Bosons with attraction between neighbours on the body-centred tetragonal lattice at filling 1

Each site of the infinite body-centred tetragonal lattice (square layers, each site above the centre of a square) holds any number of bosons, n = b†b. A site has 4 in-plane bonds and 8 interlayer bonds.
H = −Σ_in-plane K_ij − 2 Σ_interlayer K_ij − (1/8) Σ_in-plane n_i n_j − ¼ Σ_interlayer n_i n_j + Σ u_i, with K_ij = b_i†b_j + h.c. and u = 10n(n − 1).
Bound e, the lowest energy per site at mean density ⟨n⟩ = 1.

Bounds are rounded outwards (lower ones down, upper ones up). Gaps come from the printed numbers.

Anderson's bound writes H as a sum of overlapping cluster Hamiltonians h, each at least its lowest level. A chemical potential handles the density: replacing u by v = u + 5n shifts e by 5. Each h conserves N = Σ n, so small N can be diagonalized (levels at or near the minimum are rounded down, to certified floors). For the tail of large N, h is bounded by a sum of one-site floors, since ±K_ij ≤ n_i + n_j, and 2n_i n_j ≤ n_i² + n_j².
An in-plane bond has h = −K₁₂ − (1/8)n₁n₂ + 0.05(v₁ + v₂). On |1, 1⟩, |2, 0⟩ (symmetrized) it is [3/8, −2; −2, 3/2]. For N = 0…4 the lowest levels are 0, −0.75, −1.1401, −1.116, −0.675. For whole n the floor is 0.4375n² − 1.25n ≥ n − 2.8125 on each end, so h ≥ N − 5.625, which is at least −0.625 from N = 5 on.
An interlayer bond has 2 times the h of an in-plane bond.
So e ≥ −5 + 2 × (−1.1401) + 4 × (−2.2802) ≥ −16.401.

Trial states bound e from above. The best Gutzwiller product of one-site states that was found has probabilities P(0), P(1), … ≈ 0.262, 0.506, 0.202, 0.028, 0.002, <0.001, … with |⟨b⟩| = 0.96. From its unrounded amplitudes, on-site energy 5.903, neighbours' interaction −1.25 and hopping −18.44 give e ≤ −13.787. Products of clusters of 2 sites, holding 1/8 of the interlayer bonds, give −13.793. Those of 3 sites, holding 1/6 of the in-plane bonds and 1/6 of the interlayer bonds, give −13.797. Those of 4 sites, holding 1/4 of the in-plane bonds and 1/4 of the interlayer bonds, give −13.804.

In the table, a cluster's bonds first have equal weights within a class, each with its share of its ends. Then each u, n, K_ij and n_i n_j gets its own weight. The chemical potential is optimized for every entry. Sectors up to the listed N are certified one by one, on symmetric states, which hold the lowest level by Perron–Frobenius. A 4-clique is four mutually bonded sites. Gaps from the reweighted bounds to −13.804 are relative to T = 18.4, the size of the hopping energy in the cluster product.
clusters | sites | N ≤ | states in the largest sector | e ≥ (equal) | e ≥ (reweighted) | gap | seconds
bonds | 2, 2 | 24 | 13 | −16.401 | −16.401 | 14% | 0.2
triangles | 3 | 8 | 25 | −15.448 | −15.443 | 8.9% | 0.07
4-cliques | 4 | 10 | 47 | −15.009 | −15.009 | 6.5% | 0.06

At the optimum the 4-site cluster has N = 4, and P(n) ≈ 0.228, 0.559, 0.198, 0.015, <0.001, …, against 0.262, 0.507, 0.202, 0.027, 0.002, <0.001, … in the cluster product. Thus −15.009 ≤ e ≤ −13.804.

With the hopping scaled by s, using reweighted 4-cliques:
s | e ≥ | Gutzwiller e ≤ | its largest |⟨b⟩|
1/4 | −2.458 | −1.663 | 0.67
1/2 | −5.998 | −5.029 | 0.89
3/4 | −10.371 | −9.262 | 0.94
5/4 | −19.767 | −18.454 | 0.97
3/2 | −24.593 | −23.206 | 0.98
2 | −34.356 | −32.855 | 0.99
As e is concave in s, the true hopping energy at s = 1 is at least (−34.356 + 13.804)/1 = −20.552 and at most (−13.804 + 5.998)/0.5 = −15.612.